Ising dimerized zigzag chain, with J₁, J₂, J₃, J₄, J₅ and h

Each cell of an infinite dimerized zigzag chain has spins a and b, each ±1. A prime marks a spin of the previous cell, and a double prime one of the cell before that. The energy is the sum over cells of w = J₁ab + J₂ab′ + J₃(aa′ + bb′) + J₄ba′ + J₅(aa″ + bb″) − h(a + b). Bound the least energy per cell, E₀, over all sequences, for (J₁, J₂, J₃, J₄, J₅, h) = (4, 4, −1, −1, 3, 6), (2, −1, 1, 1, 2, 2) and (−1, 3, 2, −2, 2, 6).

Write a cell (a, b) as U = ++, X = +−, Y = −+ or D = −−. A sequence is a walk v → v′ on 16 states, the last two cells, and w(x) is the cost of appending x. For any function u, u(v′) − u(v) telescopes, so E₀ ≥ min [w + u(v′) − u(v)] over all steps. Any cycle's mean cost is an upper bound, and the best u reaches the minimum mean cycle.

For (4, 4, −1, −1, 3, 6), no step is cheaper than appending U to DX, so E₀ ≥ 4 − 4 − 1 − 6 − 12 = −19. Let fₖ(v) = min [w + fₖ₋₁(v′)], with f₀ = 0, be the least cost of k steps from v.

v | w(U) | w(X) | w(Y) | w(D) | f₁ | f₂ | f₃ | f₄ | f₅
UU | −1 | 1 | −9 | 9 | −9 | −18 | −23 | −38 | −53
UX | −7 | −9 | 1 | 15 | −9 | −22 | −37 | −46 | −51
UY | 3 | 1 | −9 | 5 | −9 | −14 | −29 | −44 | −57
UD | −3 | −9 | 1 | 11 | −9 | −28 | −43 | −52 | −57
XU | −7 | 7 | −15 | 15 | −15 | −24 | −29 | −44 | −59
XX | −13 | −3 | −5 | 21 | −13 | −28 | −37 | −42 | −57
XY | −3 | 7 | −15 | 11 | −15 | −20 | −35 | −48 | −63
XD | −9 | −3 | −5 | 17 | −9 | −22 | −37 | −46 | −51
YU | −7 | −5 | −3 | 15 | −7 | −16 | −27 | −42 | −51
YX | −13 | −15 | 7 | 21 | −15 | −28 | −43 | −52 | −57
YY | −3 | −5 | −3 | 11 | −5 | −20 | −33 | −48 | −57
YD | −9 | −15 | 7 | 17 | −15 | −34 | −49 | −58 | −63
DU | −13 | 1 | −9 | 21 | −13 | −22 | −31 | −38 | −53
DX | −19 | −9 | 1 | 27 | −19 | −34 | −43 | −48 | −63
DY | −9 | 1 | −9 | 17 | −9 | −16 | −29 | −42 | −57
DD | −15 | −9 | 1 | 23 | −15 | −28 | −43 | −52 | −57

Cutting the walk into free pieces of k steps gives E₀ ≥ min fₖ/k = −19, −17, −49/3, −29/2, −63/5. Karp's algorithm finds the cycle (UYYXX), which gives E₀ ≤ −57/5, leaving gaps of 22%, 16%, 14%, 9.0%, 3.5%. Gaps are relative to the full range of the energy per cell, from the minimum to the maximum mean cycle, 172/5. Take u = min [fₖ + (57/5)k] over k = 0 to 5. Then no excess Δ = w + u(v′) − u(v) + 57/5 is negative:

v | u | Δ(U) | Δ(X) | Δ(Y) | Δ(D)
UU | 0 | 52/5 | 48/5 | 12/5 | 58/5
UX | −14/5 | 18/5 | 0 | 46/5 | 132/5
UY | 0 | 72/5 | 18/5 | 0 | 8/5
UD | −44/5 | 78/5 | 0 | 106/5 | 112/5
XU | −18/5 | 8 | 96/5 | 0 | 106/5
XX | −26/5 | 0 | 42/5 | 28/5 | 174/5
XY | −6 | 72/5 | 78/5 | 0 | 68/5
XD | −14/5 | 18/5 | 0 | 46/5 | 112/5
YU | 0 | 22/5 | 18/5 | 42/5 | 88/5
YX | −44/5 | 18/5 | 0 | 106/5 | 192/5
YY | −12/5 | 54/5 | 0 | 42/5 | 10
YD | −74/5 | 78/5 | 0 | 166/5 | 172/5
DU | −8/5 | 0 | 56/5 | 4 | 126/5
DX | −56/5 | 0 | 42/5 | 88/5 | 234/5
DY | 0 | 12/5 | 18/5 | 0 | 68/5
DD | −44/5 | 18/5 | 0 | 106/5 | 172/5

Δ vanishes along XX → XU → UY → YY → YX → XX, which repeats (UYYXX), so E₀ = (2J₃ + J₄ − 3J₁ − 3J₂ − 6J₅ − 2h)/5 = −57/5. No other cycle ties. A cheapest fault, …(UYYXX) UYDXUYYXX (UYYXX)…, pays 8/5 on UY → YD. Now vary J₃ alone. As E₀ is concave, certificates at the crossings and limits (not shown) prove the whole table.

a ground state | E₀ | range
(X) | 2J₃ − 1 | J₃ ≤ −25/4
(UYYXX) | (2J₃ − 55)/5 | −25/4 ≤ J₃ ≤ 0
(UYDX) | −11 | 0 ≤ J₃ ≤ 2
(UYX) | (−29 − 2J₃)/3 | 2 ≤ J₃ ≤ 11
(XY) | 5 − 2J₃ | J₃ ≥ 11

For (2, −1, 1, 1, 2, 2), no step is cheaper than appending Y to XX, so E₀ ≥ −2 − 1 − 2 + 1 − 4 = −8.

v | w(U) | w(X) | w(Y) | w(D) | f₁ | f₂ | f₃ | f₄
UU | 4 | −4 | 0 | 0 | −4 | −8 | −12 | −20
UX | 4 | 0 | −4 | 0 | −4 | −8 | −16 | −24
UY | 0 | −4 | 0 | 4 | −4 | −8 | −16 | −20
UD | 0 | 0 | −4 | 4 | −4 | −12 | −20 | −24
XU | 0 | 0 | −4 | 4 | −4 | −8 | −12 | −20
XX | 0 | 4 | −8 | 4 | −8 | −12 | −20 | −24
XY | −4 | 0 | −4 | 8 | −4 | −12 | −16 | −24
XD | −4 | 4 | −8 | 8 | −8 | −16 | −24 | −28
YU | 0 | −8 | 4 | 4 | −8 | −12 | −16 | −24
YX | 0 | −4 | 0 | 4 | −4 | −12 | −16 | −24
YY | −4 | −8 | 4 | 8 | −8 | −12 | −20 | −24
YD | −4 | −4 | 0 | 8 | −4 | −8 | −16 | −20
DU | −4 | −4 | 0 | 8 | −4 | −8 | −12 | −20
DX | −4 | 0 | −4 | 8 | −4 | −8 | −16 | −20
DY | −8 | −4 | 0 | 12 | −8 | −16 | −20 | −24
DD | −8 | 0 | −4 | 12 | −8 | −12 | −20 | −24

So E₀ ≥ min fₖ/k = −8, −8, −8, −7. Karp's algorithm finds the cycle (UXDY), which gives E₀ ≤ −6, leaving gaps of 11%, 11%, 11%, 5.6%. Gaps are relative to the full range, 18. Take u = min [fₖ + 6k] over k = 0 to 4. Then no excess Δ = w + u(v′) − u(v) + 6 is negative:

v | u | Δ(U) | Δ(X) | Δ(Y) | Δ(D)
UU | 0 | 10 | 2 | 6 | 4
UX | 0 | 10 | 4 | 2 | 0
UY | 0 | 4 | 2 | 4 | 10
UD | −2 | 8 | 8 | 0 | 10
XU | 0 | 6 | 6 | 2 | 8
XX | −2 | 8 | 10 | 0 | 6
XY | 0 | 0 | 6 | 0 | 14
XD | −6 | 8 | 16 | 0 | 18
YU | −2 | 8 | 0 | 12 | 10
YX | 0 | 6 | 0 | 6 | 4
YY | −2 | 2 | 0 | 10 | 16
YD | 0 | 2 | 2 | 2 | 12
DU | 0 | 2 | 2 | 6 | 12
DX | 0 | 2 | 4 | 2 | 8
DY | −4 | 0 | 6 | 8 | 22
DD | −2 | 0 | 8 | 0 | 18

Δ vanishes along DY → YU → UX → XD → DY, which repeats (UXDY), so E₀ = J₂ − J₄ − 2J₅ = −6. The only other such cycle, (XXYY), shares no state with it, so there is no residual entropy. Now vary J₃ alone.

a ground state | E₀ | range
(U) | 2 + 2J₃ | J₃ ≤ −9/2
(UXXYY) | (2J₃ − 26)/5 | −9/2 ≤ J₃ ≤ −2
(UXDY) | −6 | −2 ≤ J₃ ≤ 2
(UXY) | (−14 − 2J₃)/3 | 2 ≤ J₃ ≤ 5
(XY) | 2 − 2J₃ | J₃ ≥ 5

For (−1, 3, 2, −2, 2, 6), no step is cheaper than appending U to DX, so E₀ ≥ −1 − 3 − 2 − 4 − 12 = −22.

v | w(U) | w(X) | w(Y) | w(D) | f₁ | f₂ | f₃ | f₄
UU | −4 | 6 | −4 | 2 | −4 | −12 | −24 | −32
UX | −14 | 4 | −2 | 12 | −14 | −22 | −26 | −42
UY | −4 | −2 | 4 | 2 | −4 | −20 | −28 | −36
UD | −14 | −4 | 6 | 12 | −14 | −26 | −34 | −38
XU | −8 | 10 | −8 | 6 | −8 | −12 | −28 | −36
XX | −18 | 8 | −6 | 16 | −18 | −26 | −30 | −46
XY | −8 | 2 | 0 | 6 | −8 | −16 | −24 | −32
XD | −18 | 0 | 2 | 16 | −18 | −30 | −34 | −42
YU | −8 | 2 | 0 | 6 | −8 | −12 | −20 | −32
YX | −18 | 0 | 2 | 16 | −18 | −26 | −30 | −46
YY | −8 | −6 | 8 | 6 | −8 | −24 | −32 | −36
YD | −18 | −8 | 10 | 16 | −18 | −30 | −38 | −42
DU | −12 | 6 | −4 | 10 | −12 | −16 | −24 | −36
DX | −22 | 4 | −2 | 20 | −22 | −30 | −34 | −50
DY | −12 | −2 | 4 | 10 | −12 | −20 | −28 | −32
DD | −22 | −4 | 6 | 20 | −22 | −34 | −38 | −46

So E₀ ≥ min fₖ/k = −22, −17, −38/3, −25/2. Karp's algorithm finds the cycle (UYX), which gives E₀ ≤ −28/3, leaving gaps of 43%, 26%, 11%, 11%. Gaps are relative to the full range, 88/3. Take u = min [fₖ + (28/3)k] over k = 0 to 4. Then no excess Δ = w + u(v′) − u(v) + 28/3 is negative:

v | u | Δ(U) | Δ(X) | Δ(Y) | Δ(D)
UU | 0 | 16/3 | 32/3 | 4 | 4
UX | −14/3 | 0 | 28/3 | 12 | 44/3
UY | −4/3 | 20/3 | 0 | 28/3 | 4/3
UD | −22/3 | 0 | 0 | 20 | 40/3
XU | 0 | 4/3 | 44/3 | 0 | 8
XX | −26/3 | 0 | 52/3 | 12 | 68/3
XY | 0 | 4/3 | 8/3 | 4 | 4
XD | −34/3 | 0 | 8 | 20 | 64/3
YU | 0 | 4/3 | 20/3 | 8 | 8
YX | −26/3 | 0 | 28/3 | 20 | 68/3
YY | −16/3 | 20/3 | 0 | 52/3 | 28/3
YD | −34/3 | 0 | 0 | 28 | 64/3
DU | −8/3 | 0 | 40/3 | 20/3 | 44/3
DX | −38/3 | 0 | 52/3 | 20 | 92/3
DY | −8/3 | 0 | 4/3 | 32/3 | 32/3
DD | −46/3 | 0 | 8 | 28 | 88/3

Δ vanishes along YX → XU → UY → YX, which repeats (UYX), so E₀ = (3J₄ − J₁ − J₂ − 2J₃ − 2J₅ − 2h)/3 = −28/3. No other cycle ties. A cheapest fault, …(UYX) UYDXUYX (UYX)…, pays 4/3 on UY → YD. Now vary J₃ alone.

a ground state | E₀ | range
(U) | 2J₃ − 8 | J₃ ≤ −1/2
(UYDX) | −9 | −1/2 ≤ J₃ ≤ 3/2
(UYX) | (−24 − 2J₃)/3 | 3/2 ≤ J₃ ≤ 15/2
(UD) | 2 − 2J₃ | J₃ ≥ 15/2